A particle in a floor plan of 13 rectangles

· A · · ·
· B C D ·
E F G H ·
I J K L M

The columns are 1, 1, 4, 1 and 2 wide, and the rows, from the top, 1, 1, 1 and 4 high. Bound the lowest eigenvalue λ of the continuum −∇² in the lettered region, with ψ = 0 on its walls. How is the kinetic energy shared between the directions?

Bounds, including the ranges in percent, are rounded outwards (lower ones down, upper ones up). Gaps and those ranges come from the printed bounds.

Enlarging the region lowers λ, so the enclosing 9×7 box gives λ ≥ π²(1/81 + 1/49) ≥ 0.3232. Rounding it into a disc of the same area 50 also lowers it (Faber–Krahn), so λ ≥ 2.4048²π/50 ≥ 0.3633. Along a wall-to-wall chord of length ℓ, the kinetic energy is at least π²/ℓ² per unit probability. Summed over the axis-parallel chords through a point, 1/ℓ² is 1/81 + 1/49 = 130/3969 in J; 1/81 + 1/36 = 13/324 in K and L; 1/49 + 1/49 = 2/49 in F; 1/49 + 1/36 = 85/1764 in B, G and H; 1/81 + 1/25 = 106/2025 in I; 1/36 + 1/36 = 1/18 in C and D; and no less in A, E and M. So λ ≥ 130π²/3969 ≥ 0.3232.

The inscribed 6×6 rectangle BCDFGHJKL gives λ ≤ π²/18 ≤ 0.5484. A better trial state mixes the normalized ground states of three rectangles, each extended by zero: u₁ on BCDFGHJKL (6×6, level 0.5484), u₂ on EFGHIJKL (7×5, level 0.5963) and u₃ on IJKLM (9×4, level 0.7387). Where they overlap, (∫uᵢuⱼ, ∫∇uᵢ·∇uⱼ) is (0.916, 0.436) for u₁u₂; (0.746, 0.296) for u₁u₃; (0.849, 0.439) for u₂u₃. These are rounded to the safe side, and ψ = 10u₁ + 3u₂ + 4u₃ has ∫ψ² ≥ 260.016 and ∫|∇ψ|² ≤ 132.4019, so λ ≤ 0.5093.

Hersch's method gives each shared edge its own number p, and adds p∫ψ² over that edge to the energy on one side and −p∫ψ² on the other, which changes nothing in total. Each rectangle then separates into intervals with these Robin coefficients at their ends (∞ at walls), and λ is at least the lowest rectangle's level. The table gives each interval's two coefficients and its ground state, with rounded constants and coordinates measured within the rectangle, and adds up the exact levels, each rounded down.

rectangle | x ends: ground state | y ends: ground state | level ≥
A | (∞, ∞): sin(πx) | (−3.08, ∞): sinh(3.07(1−y)) | 9.8696 − 9.4045 = 0.4651
B | (∞, −0.44): sin(1.23x) | (−1.17, 3.08): sinh(1.03(1−y) + 0.35) | 1.5038 − 1.0614 = 0.4424
C | (0.44, 0.81): sin(0.456(4−x) + 0.51) | (−0.92, ∞): sin(0.486(1−y)) | 0.2081 + 0.2361 = 0.4442
D | (−0.81, ∞): sin(0.741(1−x)) | (−1.03, ∞): sinh(0.301(1−y)) | 0.5488 − 0.0906 = 0.4582
E | (∞, −1.35): sinh(1.06x) | (−0.41, ∞): sin(1.26(1−y)) | −1.1265 + 1.5751 = 0.4486
F | (1.35, −0.49): sin(0.392x + 0.28) | (−0.37, 1.17): sin(0.537(1−y) + 0.43) | 0.1539 + 0.2886 = 0.4425
G | (0.49, 0.62): cos(0.445x − 0.83) | (−0.33, 0.92): sin(0.489(1−y) + 0.49) | 0.1982 + 0.2386 = 0.4368
H | (−0.62, ∞): sin(1.03(1−x)) | (−0.83, 1.03): sinh(0.785(1−y) + 1.0) | 1.0571 − 0.6155 = 0.4416
I | (∞, −0.95): sin(0.385x) | (∞, 0.41): sin(0.552y) | 0.1485 + 0.3050 = 0.4535
J | (0.95, −0.4): sin(0.379x + 0.38) | (∞, 0.37): sin(0.542y) | 0.1434 + 0.2941 = 0.4375
K | (0.4, 0.35): cos(0.385x − 0.80) | (∞, 0.33): sin(0.532y) | 0.1484 + 0.2825 = 0.4309
L | (−0.35, 0.61): sin(0.207(1−x) + 0.33) | (∞, 0.83): sin(0.624y) | 0.0427 + 0.3896 = 0.4323
M | (−0.61, ∞): sinh(0.415(2−x)) | (∞, ∞): sin(πy/4) | −0.1725 + 0.6168 = 0.4443

Hence λ ≥ 0.4309, set by K. Subdividing tightens this. Each row below uses the optimal p on its grid for the lower bound, and Rayleigh–Ritz with piecewise biquadratic functions for the upper one. Graded parts grow as 1:3:5:… from both ends.

parts per side | numbers p | functions | lower | upper | gap/upper | time
1 | 17 | 35 | 0.4334 | 0.4483 | 3.3% | 9 ms
2 equal | 86 | 173 | 0.4367 | 0.4443 | 1.7% | 20 ms
4 equal | 380 | 761 | 0.4397 | 0.4432 | 0.79% | 50 ms
8 equal | 1592 | 3185 | 0.4413 | 0.4429 | 0.36% | 0.2 s
8 graded | 1592 | 3185 | 0.44193 | 0.44268 | 0.17% | 0.2 s
16 graded | 6512 | 13025 | 0.44243 | 0.44265 | 0.050% | 0.9 s

The certificate's 0.4309 closes 85% of the gap between Faber–Krahn's 0.3633 and the upper bound 0.44265.

Let T be the ground state's kinetic energy along the x axis. Multiplying that term by t is the same as dividing lengths along the axis by √t, and the new level is at most 0.44265 + (t − 1)T.

t | lower | upper | hence
0.25 | 0.32102 | 0.32116 | T ≤ 0.163
0.64 | 0.38624 | 0.38650 | T ≤ 0.157
0.81 | 0.41302 | 0.41334 | T ≤ 0.156
1.21 | 0.47401 | 0.47444 | T ≥ 0.149
1.44 | 0.50817 | 0.50867 | T ≥ 0.148
4 | 0.86751 | 0.86850 | T ≥ 0.141

With 0.44243 ≤ λ ≤ 0.44265, T is 33% to 36% of λ along x (the best trial state has 34.5%).